Ising model on the body-centred tetragonal lattice, with J₁, J₂, J₃ and J₅

The infinite body-centred tetragonal lattice consists of the integer points (x, y, z) with all three coordinates even or all odd, with metric R² = x² + y² + 3z². Each site has a spin σ = ±1, and H = Σ J σᵢσⱼ, counting each pair once, with couplings labelled by symmetry class.

class | R² | example | pairs per site
1 | 4 | (0,0,0) to (2,0,0) | 2
2 | 5 | (0,0,0) to (1,1,1) | 4
3 | 8 | (0,0,0) to (2,2,0) | 2
5 | 13 | (0,0,0) to (3,1,1) | 8

Bound the ground-state energy per site, E₀, for (J₁, J₂, J₃, J₅) = (−6, −1, 4, 1), (4, −3, −2, 2), (4, 3, 2, −1), (10, −8, 5, −1) and (5, 1, 2, −1).

With spatial averages C = ⟨σᵢσⱼ⟩, the energy per site is E = 2J₁C₁ + 4J₂C₂ + 2J₃C₃ + 8J₅C₅. An inequality that holds in every state of a small cluster can be averaged over all the cluster's symmetry images. That makes it a linear constraint on these moments in any configuration, periodic or not. Below, a, b, c, … are the values on a cluster's sites, in order, and brackets give the classes of their pairs. Each step adds a constraint that the last optimum violates, and minimizes E again. The steps were picked from a wider search, with the final certificate known.

For (−6, −1, 4, 1), E = −12C₁ − 4C₂ + 8C₃ + 8C₅. Term by term, E ≥ −32 at the moments (C₁, C₂, C₃, C₅) = (1, 1, −1, −1).
On the right triangle a (0,0,0), b (2,0,0), c (0,2,0) [ab, ac in class 1; bc in 3], ⟨(b+c−a)²⟩ = 3 − 4C₁ + 2C₃ ≥ 1, as the sum is odd, so L₁ = 1 − 2C₁ + C₃ ≥ 0. It was −2 at the last optimum; now linear programming gives E ≥ −20 at (0, 1, −1, −1).
On the triangle a (−2,0,0), b (0,0,0), c (1,1,1) [ab in 1; bc in 2; ac in 5], (a−b+c)² ≥ 1 gives L₂ = 1 − C₁ − C₂ + C₅ ≥ 0. It was −1; now E ≥ −16 at (0, 0, −1, −1).
On (0,0,0), (3,1,1), (1,3,1) [bc in 3; ab, ac in 5], (a+b+c)² ≥ 1 gives L₃ = 1 + C₃ + 2C₅ ≥ 0. It was −2; now E ≥ −12 at (0, 1, −1, 0).
On (0,0,0), (2,2,0), (1,1,1) [ac, bc in 2; ab in 3], (a+b−c)² ≥ 1 gives L₄ = 1 − 2C₂ + C₃ ≥ 0. It was −2; now E ≥ −32/3 at (1/3, 1/3, −1/3, −1/3).
The certificate is E + 32/3 = (14/3)L₁ + (8/3)L₂ + (8/3)L₃ + (2/3)L₄, in which no term is negative. From above, a search of periodic cells suggests σ = −1 only where y ≡ 0, 1, 2 mod 6 (6-site cell). Per cell 4 of 12, 8 of 24, 8 of 12 and 32 of 48 pairs are antiparallel, which matches the optimum, so E₀ = −32/3.
Relative to the ordering energy (a uniformly random configuration’s energy minus this one’s), 32/3, the gap went 200%, 88%, 50%, 13%, 0, and dropping one constraint reopens it to 88% (L₁), 50% (L₂), 50% (L₃) or 13% (L₄). For general couplings the multipliers are (2J₂ + 2J₃ − 2J₁ − 4J₅)/3 on L₁, (8J₅ − 2J₁ − 4J₂ − 4J₃)/3 on L₂, (J₁ + 2J₂ + 2J₃ + 8J₅)/3 on L₃ and (J₁ − 4J₂ + 2J₃ − 4J₅)/3 on L₄. Varying J₅ alone, the proof holds for 0 ≤ J₅ ≤ 3/2. Below 0 the structure is beaten by σ = +1 everywhere, with moments (1, 1, 1, 1). Above 3/2 it is beaten by σ = −1 only where x ≡ 0 mod 2 (2-site cell), with moments (1, −1, 1, −1).

For (4, −3, −2, 2), E = 8C₁ − 12C₂ − 4C₃ + 16C₅. With L₁ to L₄, E ≥ −40 at (−1, 1, 1, −1).
On (0,0,0), (0,2,0), (3,1,1) [ab in 1; ac, bc in 5], (a+b+c)² ≥ 1 gives L₅ = 1 + C₁ + 2C₅ ≥ 0. It was −2; now E ≥ −24 at (−1, 1, 1, 0).
On (−2,0,0), (0,2,0), (1,1,1) [bc in 2; ab in 3; ac in 5], (a−b+c)² ≥ 1 gives L₆ = 1 − C₂ − C₃ + C₅ ≥ 0. It was −1; now E ≥ −52/3 at (−1, 2/3, 1/3, 0).
On (0,0,0), (2,0,0), (1,1,1) [ab in 1; ac, bc in 2], (a+b−c)² ≥ 1 gives L₇ = 1 + C₁ − 2C₂ ≥ 0. It was −4/3; now E ≥ −14 at (0, 1/2, 0, −1/2).
The certificate is E + 14 = L₂ + (11/2)L₅ + 4L₆ + (7/2)L₇. Take σ = −1 only where x − y ≡ 0, 2 mod 8 (4-site cell). Per cell 4 of 8, 4 of 16, 4 of 8 and 24 of 32 pairs are antiparallel, which matches the optimum, so E₀ = −14.
Relative to the ordering energy, 14, the gap went 186%, 71%, 24%, 0, and dropping one constraint reopens it to 43% (L₅), 29% (L₆) or 24% (L₇). Dropping just L₂ costs nothing. For general couplings the multipliers are J₃ + 2J₅ − J₁ − J₂ on L₂, (J₁ + J₂ + J₃ + 6J₅)/2 on L₅, −2J₃ on L₆ and (J₁ − 3J₂ + J₃ − 2J₅)/2 on L₇. Varying J₅ alone, the proof holds for 3/2 ≤ J₅ ≤ 11/2. Below 3/2 the structure is beaten by σ = −1 only where x − y ≡ 0 mod 4 (2-site cell), with moments (−1, 0, 1, 0). Above 11/2 it is beaten by σ = −1 only where x ≡ 0 mod 2 (2-site cell), with moments (1, −1, 1, −1).

For (4, 3, 2, −1), E = 8C₁ + 12C₂ + 4C₃ − 8C₅. With L₁ to L₇, E ≥ −32 at (−1, −1, −1, 1).
On the sites of L₇, (a+b+c)² ≥ 1 gives L₈ = 1 + C₁ + 2C₂ ≥ 0. It was −2; now E ≥ −20 at (−1, 0, −1, 1).
On the sites of L₃, (b+c−a)² ≥ 1 gives L₉ = 1 + C₃ − 2C₅ ≥ 0. It was −2; now E ≥ −12 at (−1, 0, −1, 0).
On the sites of L₁, (a+b+c)² ≥ 1 gives L₁₀ = 1 + 2C₁ + C₃ ≥ 0. It was −2, but (−1, 0, 1, 1) still reaches −12.
On the sites of L₅, (a+b−c)² ≥ 1 gives L₁₁ = 1 + C₁ − 2C₅ ≥ 0. It was −2; now E ≥ −32/3 at (−1/3, −1/3, −1/3, 1/3).
On a (0,0,0), b (2,0,0), c (0,2,0), d (2,2,0), e (1,1,1) [ab, ac, bd, cd in 1; ae, be, ce, de in 2; ad, bc in 3], ⟨(a+b+c+d+e)²⟩ = 5 + 8C₁ + 8C₂ + 4C₃ ≥ 1, so L₁₂ = 1 + 2C₁ + 2C₂ + C₃ ≥ 0. It was −2/3; now E ≥ −10 at (0, −1/2, 0, 1/2).
The certificate is E + 10 = 5L₈ + 3L₉ + L₁₁ + L₁₂. Take σ = −1 only where 3x − y ≡ 0, 2 mod 8 (4-site cell). Per cell 4 of 8, 12 of 16, 4 of 8 and 8 of 32 pairs are antiparallel, which matches the optimum, so E₀ = −10.
Relative to the ordering energy, 10, the gap went 220%, 100%, 20%, 20%, 6.7%, 0, and dropping one constraint reopens it to 33% (L₈), 20% (L₉), 20% (L₁₁) or 6.7% (L₁₂). As C₁ = −(1/2)L₈ − (1/2)L₉ + (1/2)L₁₁ + (1/2)L₁₂, any configuration within ε of E₀ has −(1/6)ε ≤ C₁ ≤ (1/2)ε.

For (10, −8, 5, −1), E = 20C₁ − 32C₂ + 10C₃ − 8C₅. With L₁ to L₁₂, E ≥ −70/3 at (−1/3, 1/3, −1/3, 1/3).
On the sites of L₁₂, ⟨(a+b+c+d−e)²⟩ = 5 + 8C₁ − 8C₂ + 4C₃ ≥ 1, so L₁₃ = 1 + 2C₁ − 2C₂ + C₃ ≥ 0. It was −2/3; now E ≥ −20 at (0, 1/2, 0, 1/2).
On a (0,0,0), b (2,0,0), c (0,2,0), d (2,2,0), e (1,−1,1), f (−1,1,1), g (1,1,1) [ab, ac, bd, cd, eg, fg in 1; ae, af, ag, be, bg, cf, cg, dg in 2; ad, bc, ef in 3; bf, ce, de, df in 5], ⟨(2a+b+c+d−e−f−2g)²⟩ = 13 + 20C₁ − 32C₂ + 8C₃ − 8C₅ ≥ 1, so L₁₄ = 3 + 5C₁ − 8C₂ + 2C₃ − 2C₅ ≥ 0. It was −2; now E ≥ −40/3 at (0, 1/6, −2/3, 1/6).
On the sites of L₁₄, ⟨(a+b+c+d−e−f−g)²⟩ = 7 + 12C₁ − 16C₂ + 6C₃ − 8C₅ ≥ 1, so L₁₅ = 3 + 6C₁ − 8C₂ + 3C₃ − 4C₅ ≥ 0. It was −1; now E ≥ −38/3 at (0, 1/3, −1/3, −1/6).
The certificate is E + 38/3 = (4/3)L₄ + (4/3)L₁₃ + (8/3)L₁₄ + (2/3)L₁₅. Take σ = +1 only where 5x − y ≡ 0, 2, 6, 20 mod 24 (12-site cell). Per cell 12 of 24, 16 of 48, 16 of 24 and 56 of 96 pairs are antiparallel, which matches the optimum, so E₀ = −38/3.
Relative to the ordering energy, 38/3, the gap went 84%, 58%, 5.3%, 0, and dropping one constraint reopens it to 4.2% (L₄), 1.9% (L₁₃), 11% (L₁₄) or 5.3% (L₁₅). The simpler choice of σ = −1 only where x − y ≡ 0, 2 mod 8 (4-site cell) has moments (0, 1/2, 0, −1/2), so the certificate's nonzero term is L₁₅ = 1, and it lies (2/3)·1 = 2/3 above the lower bound.

For (5, 1, 2, −1), E = 10C₁ + 4C₂ + 4C₃ − 8C₅. With L₁ to L₁₅, E ≥ −134/19 at (−5/19, −2/19, −5/19, 7/19).
On a (−2,0,0), b (0,0,0), c (2,0,0), d (−2,2,0), e (0,2,0), f (2,2,0), g (−1,−1,1), k (1,−1,1), l (−1,1,1), m (1,1,1), o (1,3,1), add these lines, whose means follow the arrows:
  ab + ad + bc + be + cf + de + ef + gk + gl + km + lm + mo → 12C₁
  −(ag + fo) → −2C₂
  ae + bd + bf + gm + kl + lo → 6C₃
  −(ak + am + bo + cl + co + dg + dm + do + eg + ek + fk + fl) → −12C₅
Over 2¹¹ states the least sum is −8, so L₁₆ = 4 + 6C₁ − C₂ + 3C₃ − 6C₅ ≥ 0. It was −9/19; now E ≥ −34/5 at (−1/5, −1/5, −1/5, 2/5).
The certificate is E + 34/5 = (2/15)L₉ + (34/15)L₁₁ + (34/15)L₁₂ + (8/15)L₁₆. Take σ = +1 only where 2x + y ≡ 0, 1 mod 5 (5-site cell). Per cell 6 of 10, 12 of 20, 6 of 10 and 12 of 40 pairs are antiparallel, which matches the optimum, so E₀ = −34/5.
Relative to the ordering energy, 34/5, the gap went 3.7%, 0, and dropping one constraint reopens it to 1.6% (L₉), 15% (L₁₁), 15% (L₁₂) or 3.7% (L₁₆). The simpler choice of σ = −1 only where x − y ≡ 0 mod 4 (2-site cell) has moments (−1, 0, 1, 0), so the certificate's nonzero terms are L₉ = 2 and L₁₆ = 1, and it lies (2/15)·2 + (8/15)·1 = 4/5 above the lower bound.

The searches whose results were kept took 2 s.